Blume–Capel model on the stuffed honeycomb lattice, with J₁, J₁′ and D

The infinite stuffed honeycomb lattice consists of the integer points (x, y), of type A where x − y is divisible by 3 and B elsewhere, with metric R² = x² + xy + y². Each site has a spin S = 0 or ±1, and H = Σ J SᵢSⱼ + Σ D Sᵢ², counting each pair once, with couplings labelled by symmetry class.

class | R² | example | pairs per site
1 | 1 | (0,0) to (1,0), A–B | 2
1′ | 1 | (1,0) to (0,1), B–B | 1

Bound the ground-state energy per site, E₀, for (J₁, J₁′, D) = (−2, 2, 3), (−3, 2, 4), (6, 5, 4) and (2, −1, 1).

With spatial averages Q = ⟨S²⟩ and C = ⟨SᵢSⱼ⟩, the energy per site is E = 2J₁C₁ + J₁′C₁′ + (1/3)DQ_A + (2/3)DQ_B. An inequality that holds in every state of a small cluster can be averaged over all the cluster's symmetry images. That makes it a linear constraint on these moments in any configuration, periodic or not. Below, a, b, c, … are the values on a cluster's sites, in order, and brackets give the classes of their pairs. Each step adds a constraint that the last optimum violates, and minimizes E again. The steps were picked from a wider search, with the final certificate known.

For (−2, 2, 3), E = Q_A + 2Q_B − 4C₁ + 2C₁′. Term by term, E ≥ −6 at the moments (Q_A, Q_B, C₁, C₁′) = (0, 0, 1, −1).
On the pair a (1,0), b (0,1) [types BB; in class 1′], a² + b² + 2ab ≥ 0 in all 3² states, so L₁ = Q_B + C₁′ ≥ 0. It was −1 at the last optimum; now linear programming gives E ≥ −4 at (0, 0, 1, 0).
On (0,0), (1,0) [types AB; in class 1], a² − ab ≥ 0 in all 3² states, so L₂ = Q_A − C₁ ≥ 0. It was −1; now E ≥ −3 at (1, 0, 1, 0).
On the equilateral triangle a (0,0), b (1,0), c (0,1) [types ABB; ab, ac in class 1; bc in 1′], 2a² + b² + c² − 3ab − 3ac + 2bc ≥ 0 in all 3³ states, so L₃ = Q_A + Q_B − 3C₁ + C₁′ ≥ 0. It was −2; now E ≥ −1/3 at (1, 0, 1/3, 0).
On the sites of L₃, b² + c² − ab − ac + 2bc ≥ 0 in all 3³ states, so L₄ = Q_B − C₁ + C₁′ ≥ 0. It was −1/3; now E ≥ 0 at (0, 0, 0, 0).
The certificate is E = L₃ + L₄, in which no term is negative. From above, a search of periodic cells suggests S = 0 where x − y ≡ 1 mod 3; otherwise S = +1 (3-site cell). Per cell SᵢSⱼ sums to 3 over 6 and 0 over 3 pairs, and the moments are (1, 1/2, 1/2, 0), so E₀ = 0.
Relative to the ordering energy (a uniformly random configuration’s energy minus this one’s), 2, the gap went 300%, 200%, 150%, 17%, 0, and dropping one constraint reopens it to 50% (L₃) or 17% (L₄).

For (−3, 2, 4), E = (4/3)Q_A + (8/3)Q_B − 6C₁ + 2C₁′. With L₁ to L₄, E ≥ −2/3 at (1, 0, 2/3, 1).
On the sites of L₂, b² − ab ≥ 0 in all 3² states, so L₅ = Q_B − C₁ ≥ 0. It was −2/3; now E ≥ −1/3 at (1, 1/2, 1/2, 0).
The certificate is E + 1/3 = (5/3)L₃ + (1/3)L₄ + (2/3)L₅ + (1/3)(1 − Q_A). Take S = 0 where x − y ≡ 1 mod 3; otherwise S = +1 (3-site cell). Per cell SᵢSⱼ sums to 3 over 6 and 0 over 3 pairs, which matches the optimum, so E₀ = −1/3.
Relative to the ordering energy, 8/3 + 1/3 = 3, the gap went 11%, 0, and dropping one constraint reopens it to 56% (L₃), 3.7% (L₄) or 11% (L₅). For general couplings the multipliers are (−3J₁ − D)/3 on L₃, (3J₁ + 3J₁′ + D)/3 on L₄, (2D − 3J₁′)/3 on L₅ and (−3J₁ − 2D)/3 on (1 − Q_A). Varying J₁′ alone, the proof holds for 5/3 ≤ J₁′ ≤ 8/3. Below 5/3 the structure is beaten by S = +1 everywhere, with moments (1, 1, 1, 1).

For (6, 5, 4), E = (4/3)Q_A + (8/3)Q_B + 12C₁ + 5C₁′. With L₁ to L₅, E ≥ −43/3 at (0, 1, −1, −1).
On the sites of L₂, a² + ab ≥ 0 in all 3² states, so L₆ = Q_A + C₁ ≥ 0. It was −1; now E ≥ −13 at (1, 1, −1, −1).
On the sites of L₃, 2a² + b² + c² + 3ab + 3ac + 2bc ≥ 0 in all 3³ states, so L₇ = Q_A + Q_B + 3C₁ + C₁′ ≥ 0. It was −2; now E ≥ −5 at (1, 1, −1/3, −1).
On the sites of L₃, ab + ac + bc ≥ −1 in all 3³ states, so L₈ = 1 + 2C₁ + C₁′ ≥ 0. It was −2/3; now E ≥ −31/9 at (1, 1/3, −1/3, −1/3).
On the sites of L₃, b² + c² + ab + ac + 2bc ≥ 0 in all 3³ states, so L₉ = Q_B + C₁ + C₁′ ≥ 0. It was −1/3; now E ≥ −10/3 at (1, 1/2, −1/2, 0).
The certificate is E + 10/3 = (7/3)L₇ + (7/3)L₈ + (1/3)L₉ + (1 − Q_A). Take S = −1 where x − y ≡ 1 mod 3; S = +1 for 0; otherwise S = 0 (3-site cell). Per cell SᵢSⱼ sums to −3 over 6 and 0 over 3 pairs, which matches the optimum, so E₀ = −10/3.
Relative to the ordering energy, 8/3 + 10/3 = 6, the gap went 183%, 161%, 28%, 1.9%, 0, and dropping one constraint reopens it to 39% (L₇), 19% (L₈) or 1.9% (L₉). As Q_B = 1/2 + (1/2)L₇ − L₈ + (1/2)L₉ + (1/2)(1 − Q_A), any configuration within ε of E₀ has 1/2 − (3/7)ε ≤ Q_B ≤ 1/2 + (3/2)ε.

For (2, −1, 1), E = (1/3)Q_A + (2/3)Q_B + 4C₁ − C₁′. With L₁ to L₉, E ≥ −4 at (1, 1, −1, 1).
The certificate is E + 4 = (2/3)L₇ + (1/3)(1 − Q_A) + 2(1 + C₁) + (5/3)(1 − C₁′). Take S = −1 on type A and S = +1 on type B. Per cell SᵢSⱼ sums to −6 over 6 and 3 over 3 pairs, which matches the optimum, so E₀ = −4.
Relative to the ordering energy, 2/3 + 4 = 14/3, dropping one constraint reopens the gap to 14% (L₇). For general couplings the multipliers are 2D/3 on L₇, D/3 on (1 − Q_A), 2J₁ − 2D on (1 + C₁) and (2D − 3J₁′)/3 on (1 − C₁′). Varying J₁′ alone, the proof holds for J₁′ ≤ 2/3.

The searches whose results were kept took 0.04 s, with candidate clusters and inequalities already listed.